Temple and Lehmann bounds for a sum of two powers in the g wave

In the continuum in three dimensions, H = −∇² + V(r) (ħ = 1, mass ½), with V(r) = r − 15/√r. Bound the lowest level E with ℓ = 4, using N-term polynomials in r times r⁵ e^(−2r) or in r² times r⁵ e^(−0.35r²) as reduced radial functions. Errors are relative to the kinetic energy.

Bounds are rounded outwards (lower ones down, upper ones up), and Temple's parameter ρ is rounded down. Errors and the gap come from the printed numbers.

Temple's bound, E ≥ ⟨H⟩ − σ²/(ρ − ⟨H⟩) with σ² = ⟨H²⟩ − ⟨H⟩², follows from (H − E)(H − ρ) ≥ 0. It needs a ρ above ⟨H⟩ and no higher than the rest of this sector's spectrum. Interval arithmetic shows V + 20/r² ≥ 2.7878 + 0.61168404/sinh²(0.22r) − 11.317856 sech²(0.22r). That Pöschl–Teller potential, a constant plus α²s(s − 1)/sinh²(αr) − α²b(b + 1) sech²(αr) with α = 0.22, s = 4.09 and b = 14.8, adds −α²(b − s − 2n)² to that constant for n nodes. It therefore has its second level at 2.7878 − (0.22·8.71)² ≈ −0.884, so take ρ = −0.89. For reference, node counting gives −2.69428854 < E < −2.69428853, with a kinetic energy near 3.70. The tables give the N-term Ritz upper bound, that state's variance and Temple bound, and Lehmann's lower bound. Brackets give errors from the middle of the node count's interval.

For u = r⁵ e^(−2r), Hu/u = 20/r − 15/√r − 4 + r. ⟨1/r⟩ = 2/5 = 0.4, ⟨1/√r⟩ = 46189√π/131072 ≈ 0.624602 and ⟨r⟩ = 11/4 = 2.75, so ⟨H⟩ ≈ −2.61903. The square is 400/r² − 600/r^(3/2) + 65/r + 120/√r + 56 − 30√r − 8r + r², so ⟨H²⟩ ≈ 71.1111 − 157.7943 + 26.0000 + 74.9523 + 56.0000 − 49.1874 − 22.0000 + 8.2500 ≈ 7.3317 and σ² ≈ 0.4724. Temple subtracts 0.4724/1.729 ≈ 0.2732.
With u normalized and ru added, the matrices of 1, H and H² are S ≈ [[1, 2.75], [2.75, 8.25]], H ≈ [[−2.61903, −7.34372], [−7.34372, −20.8944]] and G ≈ [[7.33169, 19.8039], [19.8039, 55.491]]. From the unrounded entries, Ritz's equation is λ² + 3.07059λ + 1.15357 ≈ 0. Lehmann's bound, the best Temple bound in the span, is the root below ρ of det(G − ρH − λ(H − ρS)), here λ² − 3.02500λ − 15.6404 ≈ 0.
N | Ritz | its σ² | its Temple bound | Lehmann
1 | −2.619 (2.0%) | 0.472 | −2.90 (5.6%) | −2.90 (5.6%)
2 | −2.632 (1.7%) | 0.308 | −2.81 (3.1%) | −2.722 (0.75%)
3 | −2.6913 (0.081%) | 0.01803 | −2.7014 (0.19%) | −2.6990 (0.13%)
4 | −2.6924 (0.051%) | 0.0236 | −2.706 (0.32%) | −2.6980 (0.10%)
6 | −2.694271 (0.00047%) | 0.000386 | −2.69449 (0.0054%) | −2.69442 (0.0036%)
8 | −2.6942862 (0.000063%) | 0.0000313 | −2.694304 (0.00042%) | −2.694299 (0.00028%)
At N = 8 (90 ms), the Ritz state's innermost 1% of probability carries 38% of σ², and its outermost 1% carries 43%. The node count's ρ = −0.83 would take Lehmann's bound to −2.6942905 (0.000053%).

For u = r⁵ e^(−0.35r²), Hu/u = −15/√r + 7.7 + r − 0.49r². ⟨1/√r⟩ ≈ 0.615324, ⟨r⟩ = 256√70/(441√π) ≈ 2.74016 and ⟨r²⟩ = 55/7 ≈ 7.85714, so ⟨H⟩ ≈ −2.639699. The square is 225/r − 231/√r + 59.29 − 30√r + 15.4r + 14.7r^(3/2) − 6.546r² − 0.98r³ + 0.2401r⁴, so ⟨H²⟩ ≈ 86.31495 − 142.13978 + 59.29000 − 49.36631 + 42.19842 + 67.83944 − 51.43286 − 23.01732 + 17.51750 ≈ 7.2040 and σ² ≈ 0.2360. Temple subtracts 0.2360/1.750 ≈ 0.1349.
Adding r²u gives S ≈ [[1, 7.85714], [7.85714, 72.9592]], H ≈ [[−2.6397, −20.9869], [−20.9869, −173.022]] and G ≈ [[7.20404, 57.4717], [57.4717, 470.178]]. From the unrounded entries, Ritz's equation is λ² + 3.19109λ + 1.45009 ≈ 0. Lehmann's is λ² + 1.15917λ − 4.48198 ≈ 0.
N | Ritz | its σ² | its Temple bound | Lehmann
1 | −2.6396 (1.5%) | 0.236 | −2.775 (2.2%) | −2.775 (2.2%)
2 | −2.6422 (1.4%) | 0.233 | −2.776 (2.2%) | −2.775 (2.2%)
3 | −2.6896 (0.13%) | 0.0459 | −2.716 (0.59%) | −2.711 (0.45%)
4 | −2.690099 (0.11%) | 0.04124 | −2.714 (0.53%) | −2.711 (0.45%)
6 | −2.69360 (0.019%) | 0.0111 | −2.6998 (0.15%) | −2.6989 (0.12%)
8 | −2.69411 (0.0048%) | 0.00397 | −2.6964 (0.057%) | −2.6961 (0.049%)
At N = 8 (0.1 s), the Ritz state's innermost 1% of probability carries 58% of σ², and its outermost 1% carries 7%.

With ρ = −0.89, the tables give at best −2.694299 ≤ E ≤ −2.6942862, a gap of 0.00035%.